Critical couplings of the Gaussian well in four dimensions, from Birman–Schwinger traces

In the continuum in four dimensions, H = −∇² − g v(r) (ħ = 1, mass ½), with v(r) = e^(−r²). Bound states with ℓ = 0 appear at couplings g₁ < g₂ < …. Bound the first two from the sums Tₙ = Σⱼ gⱼ⁻ⁿ, then repeat for ℓ = 1 and for ℓ = 2.

Bounds are rounded outwards (lower ones down, upper ones up). Percentages come from the printed numbers.

At zero energy the radial function is f, with f″ + 3f′/r = −g v f and f(0) = 1. It decays when the Jost function D(g) = f(∞) vanishes. Expanding f = Σ(−g)ⁿfₙ gives f₀ = 1 and fₙ₊₁(r) = ∫₀^r s v(s) [1 − (s/r)²] fₙ(s) ds/2, and these nested integrals were enclosed with piecewise Taylor polynomials in 0.2 s. With D = Σ(−g)ⁿdₙ:

d₁ = ∫ r v dr/2 = 1/4 = 0.25
d₂ ≈ 0.01917830, d₃ ≈ 0.0007066992, d₄ ≈ 0.00001525757, d₅ ≈ 2.161711×10⁻⁷, d₆ ≈ 2.163226×10⁻⁹

Decimals are shown rounded, and later steps use unrounded values. D is the determinant Π(1 − g/gⱼ) of a positive kernel, so T₁ = d₁, T₂ = d₁T₁ − 2d₂, and so on by Newton's identities:

T₂ ≈ 0.06250000 − 0.03835660 ≈ 0.02414340
T₃ ≈ 0.006035849 − 0.004794575 + 0.002120098 ≈ 0.003361372
T₄ ≈ 0.00084034291 − 0.00046302935 + 0.00017667480 − 0.00006103028 ≈ 0.0004929581
T₅ ≈ 0.00007310270, T₆ ≈ 0.00001086975

Positivity means Tₙ^(−1/n) < g₁ < Tₙ₋₁/Tₙ. By Bonferroni's inequalities, the first zero of D cut off at order n is a lower bound for odd n and an upper one for even n. A validated node count gives 6.719231 < g₁ < 6.719232, and brackets give each printed bound's relative error, from the middle of that interval.

n | Tₙ^(−1/n) | Tₙ₋₁/Tₙ | zero at order n
1 | 4.00 (40%) | none | 4.00 (40%)
2 | 6.43 (4.3%) | 10.36 (54%) | none
3 | 6.675 (0.66%) | 7.19 (7.0%) | 6.40 (4.8%)
4 | 6.7111 (0.12%) | 6.819 (1.5%) | 6.760 (0.61%)
5 | 6.7175 (0.026%) | 6.744 (0.37%) | 6.7165 (0.041%)
6 | 6.71887 (0.0054%) | 6.7254 (0.092%) | 6.71937 (0.0021%)

Four traces also define a 2×2 Ritz problem, (T₁ − gT₂)(T₃ − gT₄) = (T₂ − gT₃)², or g² − 69.80783g + 427.0275 = 0. Its roots G₁ ≈ 6.77465 and G₂ ≈ 63.033 give g₁ ≤ 6.775, 1.8 times closer than T₃/T₄, and g₂ ≤ 63.1. Taking G₂⁻⁴ ≈ 6.33×10⁻⁸ out of T₄ raises that trace's bound from 6.71115 to g₁ ≥ 6.71137, which removes 2.7% of its error. Taking G₁⁻² ≈ 0.021788 out of T₂ gives g₂ ≥ 20.6, which is 20% below the node count's g₂ ≈ 25.789.

For ℓ = 1, the kernel is [1 − (s/r)⁴]/4:
d₁ = ∫ r v dr/4 = 1/8 = 0.125
d₂ ≈ 0.006035849, d₃ ≈ 0.0001576349, d₄ ≈ 2.591754×10⁻⁶
T₂ ≈ 0.015625000 − 0.012071699 ≈ 0.003553301
T₃ ≈ 0.0004441627 − 0.0007544812 + 0.0004729048 ≈ 0.0001625863
T₄ ≈ 0.000020323282 − 0.000021447191 + 0.000019704366 − 0.000010367016 ≈ 8.213441×10⁻⁶
Then g² − 163.2270g + 2798.481 = 0, so 18.68 ≤ g₁ ≤ 19.47 and, from T₃, 33.3 ≤ g₂ ≤ 143.8.

For ℓ = 2, the kernel is [1 − (s/r)⁶]/6:
d₁ = ∫ r v dr/6 = 1/12 ≈ 0.08333333
d₂ ≈ 0.002920545, d₃ ≈ 0.00005866636, d₄ ≈ 7.733777×10⁻⁷
T₂ ≈ 0.0069444444 − 0.0058410897 ≈ 0.001103355
T₃ ≈ 0.00009194623 − 0.00024337874 + 0.00017599908 ≈ 0.00002456657
T₄ ≈ 2.0472146×10⁻⁶ − 3.2223970×10⁻⁶ + 4.8888634×10⁻⁶ − 3.0935108×10⁻⁶ ≈ 6.201702×10⁻⁷
Then g² − 304.3326g + 10276.30 = 0, so 35.63 ≤ g₁ ≤ 38.7 and, from T₃, 51.5 ≤ g₂ ≤ 266.

In these two cases node counts give g₁ ≈ 18.826 and 36.328, and g₂ ≈ 45.715 and 70.978, so g₂/g₁ goes from 3.84 to 2.43 and 1.95. Bargmann's 1/T₁ now falls short of g₁ by 58% and 67%, and T₂^(−1/2) by 11% and 17%. These intervals don't order the second ℓ = 0 level and the first ℓ = 2 level, which the node count puts at g ≈ 25.789 and 36.328.